Single positivity conditions for spinless fermions on the complete graph of five sites

The c are fermion operators, and n = c†c. There are N particles. Enclose the lowest eigenvalue E₀ of
  (a) H = 2n₁n₂ + 2n₁n₃ + 2n₁n₄ + 2n₁n₅ + 2n₂n₃ + 2n₂n₄ + 2n₂n₅ + 2n₃n₄ + 2n₃n₅ + 2n₄n₅ + (c†₁c₂ + c†₁c₃ + c†₁c₄ + c†₁c₅ + c†₂c₃ + c†₂c₄ + c†₂c₅ + c†₃c₄ + c†₃c₅ + c†₄c₅ + h.c.); N = 2
  (b) H = 4n₁n₂ + 4n₁n₃ + 4n₁n₄ + 4n₁n₅ + 4n₂n₃ + 4n₂n₄ + 4n₂n₅ + 4n₃n₄ + 4n₃n₅ + 4n₄n₅ − (c†₁c₂ + c†₁c₃ + c†₁c₄ + c†₁c₅ + c†₂c₃ + c†₂c₄ + c†₂c₅ + c†₃c₄ + c†₃c₅ + c†₄c₅ + h.c.); N = 3
  (c) H = 4n₁n₂ + 4n₁n₃ + 4n₁n₄ + 4n₁n₅ + 4n₂n₃ + 4n₂n₄ + 4n₂n₅ + 4n₃n₄ + 4n₃n₅ + 4n₄n₅ − (c†₁c₂ + c†₁c₃ + c†₁c₄ + c†₁c₅ + c†₂c₃ + c†₂c₄ + c†₂c₅ + c†₃c₄ + c†₃c₅ + c†₄c₅ + h.c.); N = 2

Bounds are rounded outwards (lower ones down, upper ones up). Percentages come from the rounded numbers as printed.

(a) H is unchanged by complex conjugation and the site permutations (1 2 3 4 5) and (1 2). Average the ground state over the group that these generate, and write ≃ between operators that then have equal means. Then H ≃ 20c†₁c₂ + 20n₁n₂. The aim is to write this as a constant plus positive multiples of operators P with ⟨P⟩ ≥ 0. Below, |A|² is A†A. The standard conditions D, Q and G are A†A for A made of cc, c†c† and c†c, while T1 and T2 are A†A + AA† for ccc and c†cc.

With inequalities on single sites and bonds, the operators are
  P₁ = 2 − Σn ≃ 2 − 5n₁ (mean 0)
  P₂ = n₁n₂ (D)
  P₃ = |n₁(1 − n₂) + c†₁c₂|² = n₁ + n₂ − 2n₁n₂ + (c†₁c₂ + h.c.) ≃ 2n₁ + 2c†₁c₂ − 2n₁n₂
Then H ≃ 4P₁ + 40P₂ + 10P₃ − 8, so E₀ ≥ −8.

Allowing triangles and tetrahedra too, the new operators are
  P₄ = Σn − 2 ≃ −2 + 5n₁ (mean 0)
  P₅ = |c₁ + c₂ + c₃ + c₄|² = n₁ + n₂ + n₃ + n₄ + (c†₁c₂ + c†₁c₃ + c†₁c₄ + c†₂c₃ + c†₂c₄ + c†₃c₄ + h.c.) ≃ 4n₁ + 12c†₁c₂
  P₆ = (n₁ + n₂ + n₃ + n₄ − 1)(n₁ + n₂ + n₃ + n₄ − 2) = 2 − 2n₁ − 2n₂ − 2n₃ − 2n₄ + 2n₁n₂ + 2n₁n₃ + 2n₁n₄ + 2n₂n₃ + 2n₂n₄ + 2n₃n₄ ≃ 2 − 8n₁ + 12n₁n₂ (consecutive integers)
Then 3H ≃ 4P₄ + 5P₅ + 5P₆ − 2, so E₀ ≥ −2/3 ≥ −0.6667.

For an upper bound, take the state (unnormalized; a ket lists its sites' occupations, and its own creation operators stand in the order of those sites):
  |11000⟩ − |10100⟩ + |01100⟩ on sites 1, 2, 3, 4 and 5, with ⟨c†₁c₂⟩ = ⟨c†₁c₃⟩ = ⟨c†₂c₃⟩ = −1/3, ⟨c†₁c₄⟩ = ⟨c†₁c₅⟩ = ⟨c†₂c₄⟩ = ⟨c†₂c₅⟩ = ⟨c†₃c₄⟩ = ⟨c†₃c₅⟩ = ⟨c†₄c₅⟩ = ⟨n₁n₄⟩ = ⟨n₁n₅⟩ = ⟨n₂n₄⟩ = ⟨n₂n₅⟩ = ⟨n₃n₄⟩ = ⟨n₃n₅⟩ = ⟨n₄n₅⟩ = 0, ⟨n₁n₂⟩ = ⟨n₁n₃⟩ = ⟨n₂n₃⟩ = 1/3
This gives 6·(−1/3) = −2 from the hopping and 6·(1/3) = 2 from the interaction. So ⟨H⟩ = 0.

Hence −0.6667 ≤ E₀ ≤ 0, a gap of 33% of the energy that the trial state gains by hopping (2). Numerically (uncertified) E₀ ≈ 0.0000, so the lower bound has all of the slack.

(b) Average as before. Then H ≃ −20c†₁c₂ + 40n₁n₂.

With inequalities on single sites and bonds, the operators are
  P₁ = Σn − 3 ≃ −3 + 5n₁ (mean 0)
  P₂ = (1 − n₁)(1 − n₂) = 1 − n₁ − n₂ + n₁n₂ ≃ 1 − 2n₁ + n₁n₂ (Q)
  P₃ = |n₁(1 − n₂) − c†₁c₂|² = n₁ + n₂ − 2n₁n₂ − (c†₁c₂ + h.c.) ≃ 2n₁ − 2c†₁c₂ − 2n₁n₂
Then H ≃ 20P₁ + 60P₂ + 10P₃, so E₀ ≥ 0.

Allowing triangles and tetrahedra too, the new operators are
  P₄ = |c†₁ + c†₂ + c†₃ + c†₄|² = 4 − n₁ − n₂ − n₃ − n₄ − (c†₁c₂ + c†₁c₃ + c†₁c₄ + c†₂c₃ + c†₂c₄ + c†₃c₄ + h.c.) ≃ 4 − 4n₁ − 12c†₁c₂
  P₅ = (n₁ + n₂ + n₃ + n₄ − 2)(n₁ + n₂ + n₃ + n₄ − 3) = 6 − 4n₁ − 4n₂ − 4n₃ − 4n₄ + 2n₁n₂ + 2n₁n₃ + 2n₁n₄ + 2n₂n₃ + 2n₂n₄ + 2n₃n₄ ≃ 6 − 16n₁ + 12n₁n₂ (consecutive integers)
Then 3H ≃ 36P₁ + 5P₄ + 10P₅ + 28, so E₀ ≥ 28/3 ≥ 9.3333.

For an upper bound, take the state:
  |11100⟩ + |11010⟩ + |11001⟩ on sites 1, 2, 3, 4 and 5, with ⟨c†₁c₂⟩ = ⟨c†₁c₃⟩ = ⟨c†₁c₄⟩ = ⟨c†₁c₅⟩ = ⟨c†₂c₃⟩ = ⟨c†₂c₄⟩ = ⟨c†₂c₅⟩ = ⟨n₃n₄⟩ = ⟨n₃n₅⟩ = ⟨n₄n₅⟩ = 0, ⟨c†₃c₄⟩ = ⟨c†₃c₅⟩ = ⟨c†₄c₅⟩ = ⟨n₁n₃⟩ = ⟨n₁n₄⟩ = ⟨n₁n₅⟩ = ⟨n₂n₃⟩ = ⟨n₂n₄⟩ = ⟨n₂n₅⟩ = 1/3, ⟨n₁n₂⟩ = 1
This gives −6·(1/3) = −2 from the hopping and 4 + 24·(1/3) = 12 from the interaction. So ⟨H⟩ = 10.

Hence 9.3333 ≤ E₀ ≤ 10, a gap of 33% of the energy that the trial state gains by hopping (2). Numerically E₀ ≈ 10.0000, so the lower bound has all of the slack.

(c) Average as before. Then H ≃ −20c†₁c₂ + 40n₁n₂.

With inequalities on single sites and bonds, the operators are
  P₁ = 2 − Σn ≃ 2 − 5n₁ (mean 0)
  P₂ = n₁n₂ (D)
  P₃ = |n₁(1 − n₂) − c†₁c₂|² = n₁ + n₂ − 2n₁n₂ − (c†₁c₂ + h.c.) ≃ 2n₁ − 2c†₁c₂ − 2n₁n₂
Then H ≃ 4P₁ + 60P₂ + 10P₃ − 8, so E₀ ≥ −8.

Allowing triangles and tetrahedra too, the new operators are
  P₄ = Σn − 2 ≃ −2 + 5n₁ (mean 0)
  P₅ = |c†₁ + c†₂ + c†₃ + c†₄|² = 4 − n₁ − n₂ − n₃ − n₄ − (c†₁c₂ + c†₁c₃ + c†₁c₄ + c†₂c₃ + c†₂c₄ + c†₃c₄ + h.c.) ≃ 4 − 4n₁ − 12c†₁c₂
  P₆ = (n₁ + n₂ + n₃ + n₄ − 1)(n₁ + n₂ + n₃ + n₄ − 2) = 2 − 2n₁ − 2n₂ − 2n₃ − 2n₄ + 2n₁n₂ + 2n₁n₃ + 2n₁n₄ + 2n₂n₃ + 2n₂n₄ + 2n₃n₄ ≃ 2 − 8n₁ + 12n₁n₂ (consecutive integers)
Then 3H ≃ 20P₄ + 5P₅ + 10P₆, so E₀ ≥ 0.

For an upper bound, take the state:
  |11000⟩ + |10100⟩ + |10010⟩ + |10001⟩ on sites 1, 2, 3, 4 and 5, with ⟨c†₁c₂⟩ = ⟨c†₁c₃⟩ = ⟨c†₁c₄⟩ = ⟨c†₁c₅⟩ = ⟨n₂n₃⟩ = ⟨n₂n₄⟩ = ⟨n₂n₅⟩ = ⟨n₃n₄⟩ = ⟨n₃n₅⟩ = ⟨n₄n₅⟩ = 0, ⟨c†₂c₃⟩ = ⟨c†₂c₄⟩ = ⟨c†₂c₅⟩ = ⟨c†₃c₄⟩ = ⟨c†₃c₅⟩ = ⟨c†₄c₅⟩ = ⟨n₁n₂⟩ = ⟨n₁n₃⟩ = ⟨n₁n₄⟩ = ⟨n₁n₅⟩ = 1/4
This gives −12·(1/4) = −3 from the hopping and 16·(1/4) = 4 from the interaction. So ⟨H⟩ = 1.

Hence 0 ≤ E₀ ≤ 1, a gap of 33% of the energy that the trial state gains by hopping (3). Numerically E₀ ≈ 1.0000, so the lower bound has all of the slack.